Density-matrix conditions for an eight-site piece of the square lattice in the Hubbard model

The sites, with one orbital each, lie on a square grid:

 1   2   3
 4   5   6
 7   8

The 10 nearest-neighbour bonds are 1–2–3, 4–5–6, 7–8, 1–4, 2–5, 3–6, 4–7 and 5–8. The Hamiltonian is H = −t Σ hᵢⱼ + U Σ nᵢ↑nᵢ↓, where hᵢⱼ = Σσ (c†ᵢσ cⱼσ + h.c.) hops along a bond. Here t = 1 and U = 12, so energies are in units of t.

We bound E₀, the lowest energy of this finite lattice model with seven electrons and any spin, by minimizing ⟨H⟩ under conditions that every two-electron density matrix obeys. The dual solutions are verified in interval arithmetic.

Bounds are rounded outwards (lower ones down, upper ones up). Gaps, gains and their percentages come from the printed numbers.

The one-electron levels are ±2.676, ±1.414, ±0.915 and 0 (twice), so seven free electrons leave an open shell, with one in the two orbitals at 0. The best determinant found, with Sᶻ = 3/2, gives E₀ ≤ −2.950 and a Lanczos vector of spin 1/2 over 3920 determinants gives E₀ ≤ −3.752, a correlation energy of 0.802.

Averaged over spin rotations and the symmetry (2↔4, 3↔7, 6↔8), the one- and two-electron density matrices have 583 distinct entries, which fix ⟨H⟩ and are tied by ⟨Σnᵢ⟩ = 7 and ⟨c†c(Σnᵢ − 7)⟩ = 0. Condition D asks for ⟨A†A⟩ ≥ 0 for every combination A of products cc, which gives blocks of 36 singlet and 28 triplet pairs. Alone, it lets all 21 electron pairs take the ground state of two electrons with the one-body terms divided by 6. That energy is at least −0.7661 for a singlet and −0.6818 for a triplet, so E₀ ≥ 21×(−0.7661) = −16.0881. This puts 5.98 electrons in one orbital.

Q does the same for c†c†, and G for c†c less a constant, with 64 charge and 64 spin operators. T1 and T2 ask for ⟨A†A + AA†⟩ ≥ 0 with A made of ccc or of c†cc, in which three-electron terms cancel; T2 has 512 spin-½ and 224 spin-3/2 operators. Symmetry splits the blocks further.

conditions | largest block | seconds | E₀ ≥ | gap/correlation energy
DQ | 21 | 0.2 | −7.195 | 429%
DG | 34 | 0.5 | −5.593 | 230%
DQG | 34 | 0.6 | −5.382 | 203%
DQG + T1 | 85 | 1.4 | −4.644 | 111%
DQG + T2 terms within a bond | 35 | 0.6 | −5.202 | 181%
DQG + T2 terms on any two sites | 92 | 0.8 | −4.696 | 118%
DQG + T1 + T2 | 260 | 13 | −4.313 | 70%
DQG at Sᶻ = ½, without the spin average | 67 | 5.2 | −5.260 | 188%

The optima found violate the missing conditions by these lowest eigenvalues, for A with a unit vector of coefficients over distinct products of spin orbitals.

optimum | Q (singlet, triplet) | G (charge, spin) | T1 (spin ½, 3/2) | T2 (spin ½, 3/2)
D | −2.2, −2.2 | −3.4, −15 | −2.4, −2.4 | −15, −15
DQ | imposed | −0.60, −0.77 | −0.19, −0.13 | −0.78, −0.80
DG | −0.041, ≥ 0 | imposed | −0.12, −0.048 | −0.16, −0.10
DQG | imposed | imposed | −0.11, −0.044 | −0.15, −0.096
DQG + T1 | imposed | imposed | imposed | −0.048, −0.055

A most violated T2 operator at the DQG optimum has 0.1%, 60.5% and 39.4% of its weight on one, two and three sites. Of the 1.069 that T1 and T2 gain together, T1 alone brings 69% and T2 within bonds 17%. Taking one block out of DQG lowers its unrounded bound by 2.409 for D's singlets, 0.379 for G's spin block, 0.210 for Q's singlets, 0.078 for G's charge block and 0.023 for D's triplets, and by under 0.001 for Q's triplets. Some of the uncertified optimal moments compare with the symmetry-averaged trial state's as follows.

moment | DQ | DQG | all five | trial state
⟨n₁⟩ | 0.879 | 0.882 | 0.890 | 0.935
⟨n₂⟩ | 0.870 | 0.857 | 0.853 | 0.876
⟨n₃⟩ | 0.881 | 0.892 | 0.900 | 0.883
⟨n₅⟩ | 0.864 | 0.838 | 0.808 | 0.743
⟨n₆⟩ | 0.877 | 0.892 | 0.898 | 0.902
⟨n₁↑n₁↓⟩ | 0.006 | 0.008 | 0.012 | 0.014
⟨n₂↑n₂↓⟩ | 0.005 | 0.009 | 0.017 | 0.018
⟨n₃↑n₃↓⟩ | 0.004 | 0.007 | 0.013 | 0.011
⟨n₅↑n₅↓⟩ | 0.004 | 0.010 | 0.018 | 0.017
⟨n₆↑n₆↓⟩ | 0.005 | 0.007 | 0.012 | 0.013
⟨h₁₂⟩ | 0.922 | 0.663 | 0.585 | 0.491
⟨h₂₃⟩ | 0.763 | 0.632 | 0.572 | 0.518
⟨h₂₅⟩ | 0.455 | 0.517 | 0.551 | 0.482
⟨h₃₆⟩ | 0.915 | 0.646 | 0.568 | 0.513
⟨h₅₆⟩ | 0.777 | 0.612 | 0.564 | 0.554
⟨S₁·S₂⟩ | −0.674 | −0.259 | −0.243 | −0.294
⟨S₂·S₃⟩ | −0.467 | −0.282 | −0.241 | −0.256
⟨S₂·S₅⟩ | −0.147 | −0.157 | −0.146 | −0.098
⟨S₃·S₆⟩ | −0.706 | −0.345 | −0.304 | −0.285
natural occupation 3 | 1.717 | 1.321 | 1.250 | 1.285
natural occupation 4 | 0.590 | 0.775 | 0.744 | 1.008
natural occupation 5 | 0.469 | 0.737 | 0.721 | 0.643

As the electron number N varies, the first three rungs give these lower bounds.

N | best determinant | trial spin | E₀ ≤ | DQ | DG | DQG | last gap/correlation energy
3 | −5.005 | 1/2 | −5.781 | −6.221 | −5.881 | −5.871 | 12%
4 | −5.157 | 0 | −6.254 | −7.244 | −6.588 | −6.574 | 29%
5 | −5.005 | 1/2 | −6.206 | −7.897 | −6.876 | −6.837 | 53%
6 | −4.213 | 0 | −5.277 | −8.027 | −6.609 | −6.480 | 113%
7 | −2.950 | 1/2 | −3.752 | −7.195 | −5.593 | −5.382 | 203%
8 | −1.633 | 0 | −2.122 | −4.504 | −2.622 | −2.589 | 96%
9 | 9.050 | 1/2 | 8.248 | 4.805 | 4.127 | 6.618 | 203%